Closed-form bounds for a benzenoid C₃₃H₁₉ radical of eight rings in the Hubbard model

The molecule is C₃₃H₁₉, with the SMILES [CH]1C=CC=C2C=CC3=C4C=C5C(=CC6=C7C(=CC8=CC=CC=C86)C=CC=C57)C=C4C=CC3=C12. Its 33 carbons, numbered in that order, have one π orbital each, and the 40 bonds are 1–2–…–23, 24–25–26–27, 28–29–30–31–32–33, 1–33, 5–33, 8–32, 9–29, 11–27, 12–28, 14–23, 15–27, 16–24 and 18–23. The Hamiltonian is H = −t Σ hᵢⱼ + U Σ nᵢ↑nᵢ↓, where hᵢⱼ = Σσ (c†ᵢσ cⱼσ + h.c.) hops along a bond. Here t = 1 and U = 2.4, so energies are in units of t.

We bracket E₀, the lowest energy of this finite lattice model with 33 π electrons, from the bond graph and its spectrum. Working figures are rounded, while bounds come from interval arithmetic.

Bounds are rounded outwards (lower ones down, upper ones up), and working figures to the nearest. Gaps and percentages come from the printed bounds.

The graph is bipartite, with the 17 atoms 1, 3, 5, 7, 9, 11, 13, 15, 17, 19, 21, 23, 24, 26, 28, 30 and 32 on one sublattice and 16 on the other, so by Lieb's theorem the ground state has spin 1/2. Its adjacency matrix A has one zero eigenvalue, and the others are ±x, where y = x² solves y¹⁶ − 40y¹⁵ + 719y¹⁴ − … + 5850 = 0. So x = 2.5984, 2.4707, 2.2242, 2.0423, 1.8432, 1.5773, 1.5679, 1.4515, 1.3006, 1.2516, 1.0878, 1, 0.9117, 0.7964, 0.6808 and 0.4529. Dropping the repulsion gives E₀ ≥ −2Σx ≥ −46.515.

At half filling the repulsion equals 1.2Σ(nᵢ − 1)². Give each atom all of its repulsion and half of each hop. Its d neighbours act as one orbital with hopping √d/2, so that star's lowest energy is 0.6 − √(0.36 + d). With 19 of degree 2 and 14 of degree 3, E₀ ≥ −19×0.9363 − 14×1.2331 = −35.0531.

Langer and Mattis's bound splits H − 19.8 by spin, into two copies of Tσ + 0.6Σsᵢ(nᵢσ − ½), where Tσ is one spin's hopping and sᵢ = 2nᵢ,−σ − 1 = ±1 is conserved. With s the diagonal matrix of those signs, each is at least −½tr√(A² + 0.36 − 0.6(As + sA)). Changing sign on one sublattice reverses only the last term, so by concavity it can be dropped:
E₀ ≥ 19.8 − tr√(A² + 0.36) ≈ 19.8 − 2(2.6668 + 2.5425 + 2.3037 + 2.1286 + 1.9384 + 1.6876 + 1.6788 + 1.5706 + 1.4323 + 1.3880 + 1.2423 + 1.1662 + 1.0914 + 0.9971 + 0.9075 + 0.7517) − 0.6 = −31.7870, and the certified bound is E₀ ≥ −31.788.

Counting closed walks avoids the eigenvalues. From tr A² = 80, Jensen's inequality gives E₀ ≥ 19.8 − 33√(80/33 + 0.36) ≥ −35.264. The graph has 40 bonds, 61 two-bond paths, 94 three-bond paths, 14 three-armed stars and eight 6-cycles, so tr A⁴ = 2×40 + 4×61 = 324 and tr A⁶ = 2×40 + 12×61 + 6×94 + 12×14 + 12×8 = 1640. The Gauss rule with these moments of y = x² has nodes at the roots of 1073y² − 7050y + 6556, 1.1213 and 5.4491, with weights 23.0648 and 9.9352. It can only overestimate √(y + 0.36), whose fourth derivative is negative, so E₀ ≥ −32.218, which recovers 88% of the 3.476 that Jensen lost.

For upper bounds, let the two spins fill the negative levels of −A with opposite staggered potentials ±Δ. At Δ = 0.4, with ω = √(x² + Δ²), each eigenvalue ±x contributes −x²/ω to the hopping energy and Δ/ω to the total staggered moment.

x | eigenvalues | ω | x²/ω | Δ/ω
2.5984 | 2 | 2.629 | 2.568 | 0.152
2.4707 | 2 | 2.503 | 2.439 | 0.160
2.2242 | 2 | 2.260 | 2.189 | 0.177
2.0423 | 2 | 2.081 | 2.004 | 0.192
1.8432 | 2 | 1.886 | 1.801 | 0.212
1.5773 | 2 | 1.627 | 1.529 | 0.246
1.5679 | 2 | 1.618 | 1.519 | 0.247
1.4515 | 2 | 1.506 | 1.399 | 0.266
1.3006 | 2 | 1.361 | 1.243 | 0.294
1.2516 | 2 | 1.314 | 1.192 | 0.304
1.0878 | 2 | 1.159 | 1.021 | 0.345
1.0000 | 2 | 1.077 | 0.929 | 0.371
0.9117 | 2 | 0.996 | 0.835 | 0.402
0.7964 | 2 | 0.891 | 0.712 | 0.449
0.6808 | 2 | 0.790 | 0.587 | 0.506
0.4529 | 2 | 0.604 | 0.340 | 0.662
0.0000 | 1 | 0.400 | 0.000 | 1.000

The hopping energy is −44.614, and the moment per atom is m = 0.3324. Each atom's double occupancy is (1 − mᵢ²)/4, and uneven moments only lower the total, so this spin-density wave's repulsion is at most 19.8(1 − m²) ≈ 17.612, and E₀ ≤ −27.002. A self-consistent unrestricted determinant reaches −27.067, with |n↑ − n↓| = 0.51 (17), 0.47 (13), 0.45 (28), 0.41 (24), 0.40 (10, 26), 0.38 (30), 0.37 (6, 19), 0.36 (31), 0.34 (7, 21, 22, 25), 0.33 (4), 0.32 (1, 20), 0.30 (2), 0.29 (3, 11, 14), 0.28 (23, 27), 0.27 (8, 9, 16, 32), 0.26 (12, 15, 29), 0.25 (18), 0.23 (33) and 0.22 (5) on the atoms in brackets.

A product of singlets puts the six-electron ground state on the hexagons {1, 2, 3, 4, 5, 33}, {8, 9, 29, 30, 31, 32}, {15, 16, 24, 25, 26, 27} and {18, 19, 20, 21, 22, 23} (at most −4.9928 each) and the two-electron one on 6–7, 10–11, 12–28 and 13–14 (1.2 − √5.44 = −1.1324 each), and leaves one electron on atom 17. The other 12 bonds average to zero, so E₀ ≤ −24.500.

With the unrestricted determinant, −31.788 ≤ E₀ ≤ −27.067, a gap of 17% of that state's binding energy from separate atoms. The ground state is also a trial state at any other U′, with energy E₀ + (U′ − 2.4)D, where D = Σ⟨nᵢ↑nᵢ↓⟩. Langer and Mattis's bound is −46.515 at U′ = 0 and −18.381 at U′ = 7, so (−18.381 + 27.067)/4.6 ≤ D ≤ (−27.067 + 46.515)/2.4. The mean double occupancy D/33 therefore lies between 0.057 and 0.246.